The one-dimensional exponential model of [H–He–H–H]⁺

Four electrons on a continuous line repel by w(r) = exp(−r/2), in atomic units. Fixed nuclei of charges 1, 2, 1 and 1 at x = −6, −2, 2 and 6 attract each with v(x) = −exp(−|x + 6|/2) − 2 exp(−|x + 2|/2) − exp(−|x − 2|/2) − exp(−|x − 6|/2). E is the lowest singlet. Nuclear repulsion is not included.

Bounds, including those on v and orbital energies, are rounded outwards (lower ones down, upper ones up). Gaps come from the printed numbers.

Cutting the line at ±14 with Neumann conditions can only lower E, and v ≥ −0.024 outside. With one, two, three or four electrons out there, their repulsion dropped and the rest bounded as below, the energy is at least −3.446 − 0.024 = −3.470, −2.654 − 2 × 0.024 = −2.702, −1.623 − 3 × 0.024 = −1.695 or −4 × 0.024 = −0.096. So a lower bound for |x| < 14 holds on the whole line, up to −3.470.

At the nuclei, v(−6) = −1 − 2 exp(−2) − exp(−4) − exp(−6) = −1.291, v(−2) = −exp(−2) − 2 − exp(−2) − exp(−4) = −2.289, v(2) = −exp(−4) − 2 exp(−2) − 1 − exp(−2) = −1.424 and v(6) = −exp(−6) − 2 exp(−4) − exp(−2) − 1 = −1.174. Inside the cuts, orbitals 1 to 5 have energies of at least −1.623, −1.109, −0.981, −0.823, −0.722. Dropping w gives E ≥ −2 × 1.623 − 2 × 1.109 = −5.464.

A preliminary trial state gives E ≤ −3.99. Bazley's inequality w ≥ P[P(w + c)⁻¹P]⁻¹P − c holds for any projection P and shift c > 0. If P keeps the orbital products with energy under the cutoff −3.99 + 6c, all others stay at or above −3.99, and a finite matrix gives the bound. Projected singly, the pairs in the orbitals (1,1,2,2), even or odd under exchange, would trade means for harmonic means:
pair | number | ⟨w⟩ | 1/⟨1/(w + 0.05)⟩ − 0.05
(1,1) even | 1 | 0.650 | 0.564
(1,2) odd | 3 | 0.298 − 0.047 ≈ 0.251 | 0.176
(1,2) even | 1 | 0.298 + 0.047 ≈ 0.345 | 0.211
(2,2) even | 1 | 0.394 | 0.183
First order is about −5.464 + 0.650 + 3 × 0.251 + 0.345 + 0.394 ≈ −3.322. The cutoff −3.69 keeps 117 singlets and gives −4.033. The best trial state's main configurations in the first eight orbitals have these uncertified weights.
orbitals | energy | in that matrix's lowest state | in the best trial state
(1,1,2,4) | −2 × 1.623 − 1.109 − 0.823 = −5.178 | 0.3269 | 0.3390
(1,1,4,4) | −2 × 1.623 − 2 × 0.823 = −4.892 | 0.1233 | 0.1160
(1,1,3,3) | −2 × 1.623 − 2 × 0.981 = −5.208 | 0.1039 | 0.0888
(1,1,2,2) | −2 × 1.623 − 2 × 1.109 = −5.464 | 0.0724 | 0.0752
(1,1,3,5) | −2 × 1.623 − 0.981 − 0.722 = −4.949 | 0.0833 | 0.0684
(1,2,3,4) | −1.623 − 1.109 − 0.981 − 0.823 = −4.536 | 0.0396 | 0.0536
(1,1,5,5) | −2 × 1.623 − 2 × 0.722 = −4.690 | 0.0360 | 0.0351
all others | – | 0.2146 | 0.2239

Rayleigh–Ritz with walls at ±14 gives upper bounds, and gaps are relative to w's effect, 1.46.
c | cutoff | Neumann states | lower | upper | gap | time
0.05 | −3.69 | 117 | −4.033 | −3.999 | 2.3% | 70 ms
0.15 | −3.09 | 322 | −4.017 | −4.004 | 0.89% | 0.13 s
0.3 | −2.19 | 1050 | −4.0109 | −4.0063 | 0.32% | 0.60 s
So −4.0109 ≤ E ≤ −4.0063. Removing electrons in turn (the least spin is lowest, by Lieb–Mattis) leaves [H–He–H–H]²⁺ in [−3.4441, −3.4412], costing 0.5622 to 0.5697, then [H–He–H–H]³⁺ in [−2.65354, −2.65349], costing 0.78766 to 0.79061, then [H–He–H–H]⁴⁺ in [−1.62228, −1.62227], costing 1.03121 to 1.03127.

Moving the four nuclei gives:
spacings | nuclear repulsion | that plus E
3, 3, 3 | 5w(3) + 3w(6) + w(9) = 1.2761 | [−3.3661, −3.3586]
3.5, 3.5, 3.5 | 5w(3.5) + 3w(7) + w(10.5) = 0.9647 | [−3.3214, −3.3138]
4, 4, 4 | 5w(4) + 3w(8) + w(12) = 0.734102 | [−3.2768, −3.2721]
4.5, 4.5, 4.5 | 5w(4.5) + 3w(9) + w(13.5) = 0.5615 | [−3.2438, −3.2345]
5.5, 5.5, 5.5 | 5w(5.5) + 3w(11) + w(16.5) = 0.3322 | [−3.197, −3.179]
The total rises at each step outwards.